A band-filling lower bound for the Kondo lattice model on the honeycomb lattice with second-neighbour bonds at n = 1

Spin-½ electrons move on an infinite two-dimensional lattice with sites A and B in each cell. Each site i also has a localized spin ½, labelled i′. Each cell's bonds, with the far end's cell offset in brackets, are of two types:
  α (first neighbours): A–B, B–A(1,0), B–A(0,1), with t = 1
  β (second neighbours): A–A(1,0), B–B(1,0), A–A(0,1), B–B(0,1), A–A(1,−1), B–B(1,−1), with t = 0.25
Each site has nine bonds.

  H = −Σ_bonds t T_ij + Σ_sites J_K S_i·S_i′,

with T_ij = Σ_σ (c†_iσ c_jσ + h.c.), n_i = n_i↑ + n_i↓ and S_i the spin at i. Here J_K = 2. There is n = 1 electron per site, and e is the ground-state energy per site. How well does Pauli's principle for composite fermions bound e?

Bounds are rounded outwards (lower ones down, upper ones up). Gaps and percentages come from the printed numbers.

All sites are equivalent, so a ground state averaged over lattice symmetries and spin rotations has ⟨n_iσ⟩ = 1/2. Let F_i = (S_i′·σ)c_i, with σ the Pauli matrices, and y = S_i·S_i′. Summed over spin, c†F = 2y and F†F = (3/4)n_i − 2y. The mean anticommutators are 1 for c and 3/4 − 2⟨y⟩ for F, with no cross term, and ⟨y⟩ ≥ −3/4 makes the latter at most 9/4. For any μ and λ, H − (μ − 3λ/4)N is a quadratic form in (c, F), and each level ε of the hopping matrix gives it the block [[ε − μ, 0.5 + λ/2], [0.5 + λ/2, λ]]. Since 0 ≤ A†A ≤ {A, A†} for any sum A of these operators, the matching block of occupations lies between 0 and diag(1, 9/4). Its least energy f is the sum of the negative eigenvalues of that diagonal matrix times the form's block. They solve E² − τE + D = 0, with τ the product's trace and D its determinant. With both spins,
  e ≥ μ − 0.75λ + 2 avg f(ε),
where avg is the mean over the levels.

At wave vector k the levels solve ε² + (cos k₁ + cos k₂ + cos(k₁ − k₂))ε − 2.625 − 1.75 cos k₁ − 1.75 cos k₂ + 0.125 cos 2k₁ + 0.25 cos(k₁ + k₂) − 1.75 cos(k₁ − k₂) + 0.125 cos 2k₂ + 0.25 cos(2k₁ − k₂) + 0.25 cos(k₁ − 2k₂) + 0.125 cos(2k₁ − 2k₂) = 0. Let w sum the products of t over the walks of j steps from A to each site. By j:
    1: 1 on B(−1,0), B(0,−1), B; 0.25 on A(−1,0), A(−1,1), A(0,−1), A(0,1), A(1,−1), A(1,0). Σw² = 3.375.
    2: 3.375 on A; 1.125 on 6 sites; 1 on 6 sites; 0.5 on 6 sites; 0.125 on 6 sites; 0.0625 on 6 sites. Σw² = 3405/128.
The moment M_j = avg ε^j is (−1)^j w at the start, and M_2j = Σw². These and longer walks give M_1 = 0, M_2 = 3.375, M_3 = −4.6875, M_4 = 3405/128, M_5 ≈ −80.039, M_6 ≈ 332.91, M_7 ≈ −1245.8 and M_8 ≈ 5018.5. Numbers marked ≈ are rounded from exact fractions, which the later steps use.

A site's |t| add up to 4.5, so x = ε/4.5 lies in [−1, 1], and any polynomial p(x) ≤ f there gives a bound. It suffices that p ≤ 0, p ≤ τ and p² − τp + D ≥ 0, which exact root isolation confirms. The mean of x^j is M_j/4.5^j, shown rounded where it is long.
  μ = −0.3, λ = 0.1: τ = ε + 0.525, D = 0.225ε − 0.613125, p = −2.05x² + 2.182x − 0.632, and −0.375 + 2(−0.632 − 2.05 × 1/6) gives e ≥ −2.3224.
  μ = 0, λ = 0.2: τ = ε + 0.45, D = 0.45ε − 0.81, p = −0.12x⁴ − 1.114x³ − 2.13x² + 2.799x − 0.724, and −0.15 + 2(−0.724 − 2.13 × 1/6 − 1.114 × (−25/486) − 0.12 × 0.064872) gives e ≥ −2.2090.
  μ = 0, λ = 0.2: τ = ε + 0.45, D = 0.45ε − 0.81, p = −0.985x⁶ − 0.947x⁵ + 0.295x⁴ − 0.749x³ − 2.213x² + 2.769x − 0.718, and −0.15 + 2(−0.718 − 2.213 × 1/6 − 0.749 × (−25/486) + 0.295 × 0.064872 − 0.947 × (−0.043375) − 0.985 × 0.040092) gives e ≥ −2.2052.
For the last, with each entry rounded from its exact value:
ε | τ | D | roots | f | p
−4.5 | −4.050 | −2.835 | −4.659, 0.609 | −4.659 | −4.694
−3.375 | −2.925 | −2.329 | −3.576, 0.651 | −3.576 | −3.581
−2.25 | −1.800 | −1.823 | −2.522, 0.722 | −2.522 | −2.529
−1.125 | −0.675 | −1.316 | −1.533, 0.858 | −1.533 | −1.535
0 | 0.450 | −0.810 | −0.703, 1.153 | −0.703 | −0.718
1.125 | 1.575 | −0.304 | −0.174, 1.749 | −0.174 | −0.176
2.25 | 2.700 | 0.203 | 0.077, 2.623 | 0 | −0.007
3.375 | 3.825 | 0.709 | 0.195, 3.630 | 0 | −0.509
4.5 | 4.950 | 1.215 | 0.259, 4.691 | 0 | −2.548

Upper bounds come from trial states. Uncorrelated sites, filled at random so as to minimize just the on-site terms, have energy −1.5. A Fermi sea among frozen local spins (hardly any net spin) gives e ≤ −1.6715. Separate strips holding 4/9 of the bonds, in matrix-product states of bond dimension 50, give e ≤ −1.8660. A gap is the distance from a lower bound to −1.8660, relative to the energy −1.5 + 1.8660 = 0.3660 gained over the uncorrelated sites.

Higher degrees use longer walks:
highest degree allowed | μ | λ | lower bound | gap | seconds
2 | −0.3 | 0.1 | −2.3224 | 125% | 0.2
4 | 0 | 0.2 | −2.2090 | 94% | 0.2
6 | 0 | 0.2 | −2.2052 | 93% | 0.2
8 | −0.06 | 0.2 | −2.1930 | 89% | 0.3
12 | −0.06 | 0.2 | −2.1901 | 89% | 0.4
16 | −0.06 | 0.2 | −2.1891 | 88% | 0.5
24 | −0.06 | 0.2 | −2.1882 | 88% | 1

Bounding the two parts of H separately gives −1.5762 for the free band (at degree 24) and −1.5 for the on-site term, or −3.0762 together, a gap of 331%. The table's last row closes 73% of that. With λ = 0, which leaves out the identity for F†F, degree 24 gives −2.2614 in place of −2.1882.

Anderson's bound instead spreads one cell of H − μN over equivalent terms of an operator h on the sites A00 B00 A01 A10, numbered from 1, and takes its lowest level over all particle numbers. Sites are named by position, so B10 is site B of cell (1,0). The best weights, at μ = 0.49, round to
  h = −3(T_12 + T_23 + T_24)/3 − 1.5(T_13 + T_14 + T_34)/3 + 1.28(S_1·S_1′ + S_3·S_3′ + S_4·S_4′)/3 + 2.72 S_2·S_2′ − 1.02(n_1 + n_3 + n_4)/3 + 0.04 n_2.
With 0, 1, 2, … electrons the lowest levels are about 0.00, −3.44, −5.34, −5.56, −5.754, −5.62, −5.25, −4.77, −1.96. The proved minimum gives e ≥ [−5.7536 + 0.49 × 2]/2 = −2.3868.
Below, J_K varies, and new upper bounds are from mean-field states or uncorrelated sites.
J_K | separate parts | degree 24 | cluster | upper bound
0.5 | −1.9512 | −1.6222 | −1.7569 | −1.5812
1 | −2.3262 | −1.7522 | −1.9122 | −1.6005
2 | −3.0762 | −2.1882 | −2.3868 | −1.8660
4 | −4.5762 | −3.3947 | −3.5424 | −3.0000
8 | −7.5762 | −6.2003 | −6.2814 | −6.0000
The cluster never beats the degree-24 bound here.

Result: −2.1882 ≤ e ≤ −1.8660, a gap of 88%. The lower bound comes from band filling at degree 24, by a separate certificate that is not shown. The best mean-field energy found, −1.6715, is too high by 0.1945 to 0.5167.